Energy bounds for the spin-½ XX chain with copper-mean bonds

An infinite chain has spins Sₙ of length ½ (ħ = 1). A bond of type A adds SˣₙSˣₙ₊₁ + SʸₙSʸₙ₊₁ to H, and one of type B adds 0.5 (SˣₙSˣₙ₊₁ + SʸₙSʸₙ₊₁). The letters are those of the infinite word that A → ABB, B → A generates. Bound the ground-state energy per site, e.

Bounds are rounded outwards (lower ones down, upper ones up). Gaps come from the printed bounds.

The word begins ABBAAABBABBABBAAABBAAABB. The letter counts transform by [[1, 1], [2, 0]], with leading eigenvalue 2, so A and B have frequencies 1/2 and 1/2. Counting longer words in the substituted ones gives theirs likewise. Share each term equally among the windows of three spins that hold it. H is the sum of the windows' operators, so e is at least the mean of their lowest levels.

bonds | frequency | operator | lowest level
AA | 1/4 | 0.5 (Sˣ₁Sˣ₂ + Sʸ₁Sʸ₂) + 0.5 (Sˣ₂Sˣ₃ + Sʸ₂Sʸ₃) | −√2/4 ≈ −0.3536
AB | 1/4 | 0.5 (Sˣ₁Sˣ₂ + Sʸ₁Sʸ₂) + 0.25 (Sˣ₂Sˣ₃ + Sʸ₂Sʸ₃) | −√5/8 ≈ −0.2795
BA | 1/4 | 0.25 (Sˣ₁Sˣ₂ + Sʸ₁Sʸ₂) + 0.5 (Sˣ₂Sˣ₃ + Sʸ₂Sʸ₃) | −√5/8 ≈ −0.2795
BB | 1/4 | 0.25 (Sˣ₁Sˣ₂ + Sʸ₁Sʸ₂) + 0.25 (Sˣ₂Sˣ₃ + Sʸ₂Sʸ₃) | −√2/8 ≈ −0.1768

So e ≥ −0.2724.

On four spins equal shares give −0.2830. Shares may depend on the word, if they still add up along the chain. These optimized and rounded ones do better:

bonds | frequency | operator | lowest level
AAA | 1/8 | 0.25 (Sˣ₁Sˣ₂ + Sʸ₁Sʸ₂) + 0.5 (Sˣ₂Sˣ₃ + Sʸ₂Sʸ₃) + 0.25 (Sˣ₃Sˣ₄ + Sʸ₃Sʸ₄) | −√2/4 ≈ −0.3536
AAB | 1/8 | 0.25 (Sˣ₁Sˣ₂ + Sʸ₁Sʸ₂) + 0.5 (Sˣ₂Sˣ₃ + Sʸ₂Sʸ₃) + 0.25 (Sˣ₃Sˣ₄ + Sʸ₃Sʸ₄) | −√2/4 ≈ −0.3536
ABB | 1/4 | 0.25 (Sˣ₁Sˣ₂ + Sʸ₁Sʸ₂) + 0.25 (Sˣ₂Sˣ₃ + Sʸ₂Sʸ₃) | −√2/8 ≈ −0.1768
BAA | 1/8 | 0.25 (Sˣ₁Sˣ₂ + Sʸ₁Sʸ₂) + 0.5 (Sˣ₂Sˣ₃ + Sʸ₂Sʸ₃) + 0.25 (Sˣ₃Sˣ₄ + Sʸ₃Sʸ₄) | −√2/4 ≈ −0.3536
BAB | 1/8 | 0.25 (Sˣ₁Sˣ₂ + Sʸ₁Sʸ₂) + 0.5 (Sˣ₂Sˣ₃ + Sʸ₂Sʸ₃) + 0.25 (Sˣ₃Sˣ₄ + Sʸ₃Sʸ₄) | −√2/4 ≈ −0.3536
BBA | 1/4 | 0.25 (Sˣ₂Sˣ₃ + Sʸ₂Sʸ₃) + 0.25 (Sˣ₃Sˣ₄ + Sʸ₃Sʸ₄) | −√2/8 ≈ −0.1768

So e ≥ −0.2652.

On five spins equal shares give −0.2624. These optimized and rounded ones do better:

bonds | frequency | operator | lowest level
AAAB | 1/8 | 0.25 (Sˣ₁Sˣ₂ + Sʸ₁Sʸ₂) + 0.45 (Sˣ₂Sˣ₃ + Sʸ₂Sʸ₃) + 0.6 (Sˣ₃Sˣ₄ + Sʸ₃Sʸ₄) + 0.3 (Sˣ₄Sˣ₅ + Sʸ₄Sʸ₅) | −0.5352
AABB | 1/8 | 0.05 (Sˣ₁Sˣ₂ + Sʸ₁Sʸ₂) + 0.15 (Sˣ₂Sˣ₃ + Sʸ₂Sʸ₃) + 0.15 (Sˣ₃Sˣ₄ + Sʸ₃Sʸ₄) + 0.05 (Sˣ₄Sˣ₅ + Sʸ₄Sʸ₅) | −(1 + √19)/40 ≈ −0.1340
ABBA | 1/4 | 0 | 0
BAAA | 1/8 | 0.3 (Sˣ₁Sˣ₂ + Sʸ₁Sʸ₂) + 0.6 (Sˣ₂Sˣ₃ + Sʸ₂Sʸ₃) + 0.45 (Sˣ₃Sˣ₄ + Sʸ₃Sʸ₄) + 0.25 (Sˣ₄Sˣ₅ + Sʸ₄Sʸ₅) | −0.5352
BABB | 1/8 | 0.2 (Sˣ₁Sˣ₂ + Sʸ₁Sʸ₂) + 0.5 (Sˣ₂Sˣ₃ + Sʸ₂Sʸ₃) + 0.25 (Sˣ₃Sˣ₄ + Sʸ₃Sʸ₄) + 0.05 (Sˣ₄Sˣ₅ + Sʸ₄Sʸ₅) | −0.3423
BBAA | 1/8 | 0.05 (Sˣ₁Sˣ₂ + Sʸ₁Sʸ₂) + 0.15 (Sˣ₂Sˣ₃ + Sʸ₂Sʸ₃) + 0.15 (Sˣ₃Sˣ₄ + Sʸ₃Sʸ₄) + 0.05 (Sˣ₄Sˣ₅ + Sʸ₄Sʸ₅) | −(1 + √19)/40 ≈ −0.1340
BBAB | 1/8 | 0.05 (Sˣ₁Sˣ₂ + Sʸ₁Sʸ₂) + 0.25 (Sˣ₂Sˣ₃ + Sʸ₂Sʸ₃) + 0.5 (Sˣ₃Sˣ₄ + Sʸ₃Sʸ₄) + 0.2 (Sˣ₄Sˣ₅ + Sʸ₄Sʸ₅) | −0.3423

So e ≥ −0.2529.

From above, cut the chain into blocks in symmetrized ground states, so that cut bonds average to zero. For example, open blocks have ground energies −0.500 for A, −0.250 for B, −1.118 for AAA, −0.901 for AAB, −0.791 for ABB and −0.707 for BAB. Optimized cuts give e ≤ −0.187 for blocks of up to 2 spins, −0.219 for 4, −0.232 for 6, −0.234 for 8, −0.235 for 10, −0.237 for 12 and −0.238 for 14. With up to six, the main blocks are BAAAB (38% of the spins), AAA (25%) and ABBAB (19%). After 10 substitutions A and B become blocks of 1365 and 683 spins that tile the chain with the frequencies of A and B. On them, matrix-product states of bond dimension 16 have energies of at most −332.71 and −166.37, so the mean energy over the mean length gives e ≤ −0.2436.

In the optimized lower bounds below, each window may pass to the next any operator on their common spins, which can beat the shares printed above. A gap is the distance to −0.2436, as a fraction of |e| ≈ 0.2436.

spins | words | equal shares | gap | optimized | gap | time
3 | 4 | −0.2724 | 12% | −0.2724 | 12% | 0.08 s
4 | 6 | −0.2830 | 16% | −0.2652 | 8.9% | 0.2 s
5 | 7 | −0.2624 | 7.7% | −0.2522 | 3.5% | 0.4 s
6 | 8 | −0.267 | 9.6% | −0.2522 | 3.5% | 1 s
7 | 10 | −0.258 | 5.9% | −0.24861 | 2.1% | 9 s

Hence −0.24861 ≤ e ≤ −0.2436. The lower bound comes from the optimized windows of seven spins in this table, by a separate certificate that is not printed.